Completing the square for a quartic double well

(a) A particle on the line has H = −d²/dx² + V with V = x⁴/4 − x³/4 − 2x² − x/4 (ħ²/2m = 1). E₀ is its lowest energy. Bound E₀ from below by factorizing H, and from above by a trial state.
(b) As in (a), with V = 9x⁴ − x³/4 − 2x² − x/4.

Bounds are rounded outwards (lower ones down, upper ones up). Gaps, and the percentages by which bounds miss, come from the rounded numbers as printed.

(a) For real W(x), integrating ‖ψ′ + Wψ‖² by parts gives H = A†A + U, with A = d/dx + W and U = V + W′ − W². As A†A ≥ 0, E₀ ≥ inf U, and a number lies under U if the difference can be written with no negative term.

With W = ax², U = (1/4 − a²)x⁴ − x³/4 − 2x² + (2a − 1/4)x, and inf U is largest near a = 0.0682. For W = x²/10,
  W′ = x/5 and W² = x⁴/100
  U = 6x⁴/25 − x³/4 − 2x² − x/20
  U + 29/4 = 6x⁴/25 − x³/4 − 2x² − x/20 + 29/4 = (x − 5/2)²[(6/25)(x + 95/48)² + 1211/9600] + (147/800)(x − 25/14)² ≥ 0
so E₀ ≥ −29/4 = −7.25.

With W = bx² + a, U = (1/4 − b²)x⁴ − x³/4 − (2ab + 2)x² + (2b − 1/4)x − a², and inf U is largest near a = −2.22 and b = 0.415. For W = 17x²/40 − 89/40,
  W′ = 17x/20 and W² = 289x⁴/1600 − 1513x²/800 + 7921/1600
  U = 111x⁴/1600 − x³/4 − 87x²/800 + 3x/5 − 7921/1600
  U + 134/25 = (111/1600)(x² − 200x/111 − 29/12)² + (19/14208)(x − 148/95)² + 467/486400 ≥ 0
so E₀ ≥ −134/25 = −5.36.

Upper bound. The mean energy of any trial state is at least E₀. Take ψ = φ = e^(−(x − 9/4)²), so that ψ′/φ = 9/2 − 2x. Averaging over the normalized φ², x is Gaussian with mean 9/4 and variance 1/4, so ⟨x⟩ = 9/4, ⟨x²⟩ = 85/16, ⟨x³⟩ = 837/64 and ⟨x⁴⟩ = 8553/256. Then
  kinetic = ⟨4x² − 18x + 81/4⟩ = 85/4 − 81/2 + 81/4 = 1
  potential = ⟨x⁴/4 − x³/4 − 2x² − x/4⟩ = 8553/1024 − 837/256 − 85/8 − 9/16 = −6251/1024
and E₀ ≤ 1 − 6251/1024 = −5227/1024 < −5.104.

So −5.360 ≤ E₀ ≤ −5.104, a gap of 12% of the zero-point energy (2.15). Numerically (uncertified) E₀ ≈ −5.1369. On the same scale the lower bounds −7.250 and −5.360 miss it by 98% and 10%, and the upper by 1.5%. In the numerical state, and for the last W, ⟨A†A⟩ makes up 4% of E₀ + 134/25 and ⟨U + 134/25⟩ the other 96%.

(b) With W = ax, U = 9x⁴ − x³/4 − (a² + 2)x² − x/4 + a, and inf U is largest near a = 1.69. For W = 2x,
  W′ = 2 and W² = 4x²
  U = 9x⁴ − x³/4 − 6x² − x/4 + 2
  U − 4/5 = 9x⁴ − x³/4 − 6x² − x/4 + 6/5 = 9(x² − x/72 − 7/20)² + (243/832)(x − 26/45)² + 29x²/4680 ≥ 0
so E₀ ≥ 4/5 = 0.8.

Upper bound. Take ψ = φ = e^(−3x²/2), so that ψ′/φ = −3x. Averaging over the normalized φ², x is Gaussian with mean 0 and variance 1/6, so ⟨x⟩ = 0, ⟨x²⟩ = 1/6, ⟨x³⟩ = 0 and ⟨x⁴⟩ = 1/12. Then
  kinetic = ⟨9x²⟩ = 3/2
  potential = ⟨9x⁴ − x³/4 − 2x² − x/4⟩ = 3/4 − 1/3 = 5/12
and E₀ ≤ 3/2 + 5/12 = 23/12 < 1.92.

So 0.80 ≤ E₀ ≤ 1.92, a gap of 55% of the zero-point energy (2.05). Numerically (uncertified) E₀ ≈ 1.836. On the same scale the lower bound misses it by 51%, and the upper by 4.1%. In the numerical state, ⟨A†A⟩ makes up 12% of E₀ − 4/5 and ⟨U − 4/5⟩ the other 88%.